Heat-bath dynamics of a lattice gas with excluded distances

Each site of an infinite chain is empty (0) or holds a particle (1). There may be no pair of particles at distance 3. A configuration's weight has a factor 1/3 for each particle, 2 for each pair of particles at distance 1 and 3 for each pair of particles at distance 2. At rate 1 each site is redrawn given all the others. Bound the generator's gap Δ in equilibrium.

All bounds are rounded outwards (lower ones down, upper ones up). The percentage width comes from the printed bounds, as does the percentage after “at least”, which is rounded down.

Minus the generator is H = Σhᵢ, with projectors hᵢ = 1 − (conditional average over site i). In each context, with a dot for that site, the odds of 0:1 are
3:1 in 000·000
1:1 in 000·010 010·000
3:2 in 000·100 001·000
1:2 in 000·110 011·000
3:4 in 001·100
1:3 in 010·010
Elsewhere its value is forced.
The moves connect all fillings of 4 or more sites, so only constants are invariant.

Path coupling gives Δ ≥ κ if a one-site difference between two copies always heals faster, by κ, than it spreads. It spreads to a neighbour at the difference of that neighbour's two flip rates. The worst contexts, one for each net rate:
context | healing rate | spreading rates at offsets −3,−2,−1,1,2,3 | net
000001·000010 | 1 | 1/2, 4/15, 3/20, 1/6, 0, 1/2 | −7/12
000011·000010 | 1 | 2/3, 4/15, 6/35, 0, 0, 1/2 | −127/210
001010·010100 | 1 | 4/7, 1/4, 0, 0, 1/4, 4/7 | −9/14
000011·000110 | 1 | 2/3, 4/15, 6/35, 0, 0, 2/3 | −27/35
010001·100010 | 1 | 3/4, 0, 1/6, 1/6, 0, 3/4 | −5/6
So it fails.

H² is H plus anticommutators, and only nearby ones can be negative. They obey {hᵢ,hⱼ} ≥ −c(hᵢ + hⱼ), with c the largest canonical correlation below 1 between the two sites, given the rest. The leading cases at each distance, one for each nonzero value:
context | joint weights | c²
000··000 | [[9,3], [3,2]] | 9²/(12·5·12·5) = 9/400
000··100 | [[3,2], [3,4]] | 6²/(5·7·6·6) = 1/35
000·0·000 | [[3,1], [1,1]] | 2²/(4·2·4·2) = 1/16
000·1·000 | [[3,2], [2,4]] | 8²/(5·6·5·6) = 16/225
000·01·100 | [[3,4], [3,0]] | 12²/(7·3·6·4) = 2/7
000·10·010 | [[3,9], [2,0]] | 18²/(12·2·5·9) = 3/10
000·11·000 | [[1,2], [2,0]] | 4²/(3·2·3·2) = 4/9
001·10·010 | [[3,9], [4,0]] | 36²/(12·4·7·9) = 3/7
010·00·110 | [[1,2], [1,0]] | 2²/(3·1·2·2) = 1/3
So c ≤ 0.17, 4/15 and 2/3 at distances 1, 2 and 3: H² ≥ (1 − 2Σc)H has coefficient −1.21 and fails.

The transfer matrix on 000, 001, 010, 011, 100, 101, 110, 111 is [[3,1,0,0,0,0,0,0], [0,0,3,2,0,0,0,0], [0,0,0,0,3,3,0,0], [0,0,0,0,0,0,3,6], [3,0,0,0,0,0,0,0], [0,0,3,0,0,0,0,0], [0,0,0,0,3,0,0,0], [0,0,0,0,0,0,3,0]]/3. From 9x⁸ − 9x⁷ − 9x⁶ + 9x⁵ − 3x⁴ − 2x³ − 4x² + 2x + 4 = 0 its top eigenvalue is 1.395, with left vector (1, 0.2389, 0.3522, 0.1142, 0.3952, 0.2524, 0.1991, 0.1637) and right (1, 1.185, 1.057, 0.8961, 0.7168, 0.7573, 0.5137, 0.3682). Unrounded, these give P(0000) = 0.29932, P(0001) = 0.11828, P(0010) = 0.07556, P(0011) = 0.04272, P(0100) = 0.07556, P(0101) = 0.07983, P(0110) = 0.01756, P(0111) = 0.02517, P(1000) = 0.11828, P(1010) = 0.07983, P(1100) = 0.04272, P(1110) = 0.02517.

Upper bounds. A test function Σₓe^(ikx)uₓ gives Δ ≤ f/S, its Dirichlet form over its variance, per site. Below, [w] is 1 where the string w occurs and 0 elsewhere. For u = [0] at k = π, f sums probability × rate × |change|² over one direction of each move that contributes: (1→0)11 0.0252 × 1/3 × 1; 0(1→0)10 0.0176 × 3/5 × 1; 00(1→0)00 0.0367 × 3/4 × 1; 00(1→0)01 0.0388 × 1/2 × 1; 10(1→0)00 0.0388 × 1/2 × 1; 10(1→0)01 0.0410 × 1/4 × 1; 1(1→0)1 0.0252 × 3/7 × 1; 01(1→0)0 0.0176 × 3/5 × 1; 11(1→0) 0.0252 × 1/3 × 1. S is the Fourier sum of the covariances at all distances, and both come from unrounded values. The best few distinct bounds from each length of string, with k the best multiple of π/2 or π/3 for each u:
u | mean | covariance at distance 0, 1, … | k | S | f | Δ ≤
[0] | 0.734 | 0.195, −0.00287, 0.0342 | π | 0.612 | 0.125 | 0.205
[00] | 0.536 | 0.249, 0.130, 0.0121 | π/3 | 0.5104 | 0.2677 | 0.525
[01] | 0.198 | 0.159, −0.0392, 0.0406 | π | 0.628 | 0.163 | 0.260
[010] | 0.155 | 0.131, −0.0241, 0.0557 | π | 0.560 | 0.141 | 0.252
[101] | 0.0798 | 0.0735, −0.00637, 0.0346 | π | 0.2686 | 0.09062 | 0.338
[0101] | 0.0798 | 0.0735, −0.00637, 0.0346, −0.00637 | π | 0.2686 | 0.09062 | 0.338
Optimizing u on 4, 5, 6, 7, 9 sites (4, 6, 9, 18, 50 parameters, 0.09 s) gives Δ ≤ 0.203, 0.203, 0.202, 0.194, 0.193 at k = π.

Lower bounds. Let εₘ be the least nonzero level of m consecutive terms with the worst fixed boundary. Terms more than 3 apart commute, so their products are ≥ 0, and ‖h‖ ≤ 1. Squaring the block and adding its translates, as Knabe did, then gives Δ ≥ (mεₘ − 3²)/(m − 3), which no length below makes positive. A semidefinite program also finds a γ for which H² − γH splits into positive m-term pieces and positive distant products, so Δ ≥ γ.
m | largest matrix | εₘ ≥ | that boundary | unknowns in the program | γ | seconds
4 | 12 | 1/3 | 011…110 | 109 | fails (≈ −0.087) | 0.1
5 | 18 | 0.3641 | 001…110 | 341 | fails (≈ −0.059) | 0.2
6 | 27 | 0.3750 | 000…010 | 974 | fails (≈ −0.026) | 0.5
7 | 45 | 0.3217 | 001…100 | 2660 | 0.164 | 5
8 | 75 | 0.3502 | 000…100 | 7198 | 0.169 | 64
9 | 125 | 0.3289 | 010…010 | – | not run | 0.1

So 0.169 ≤ Δ ≤ 0.193, a width of 12% of the upper bound. The level ε₉ exceeds Δ by at least 70%.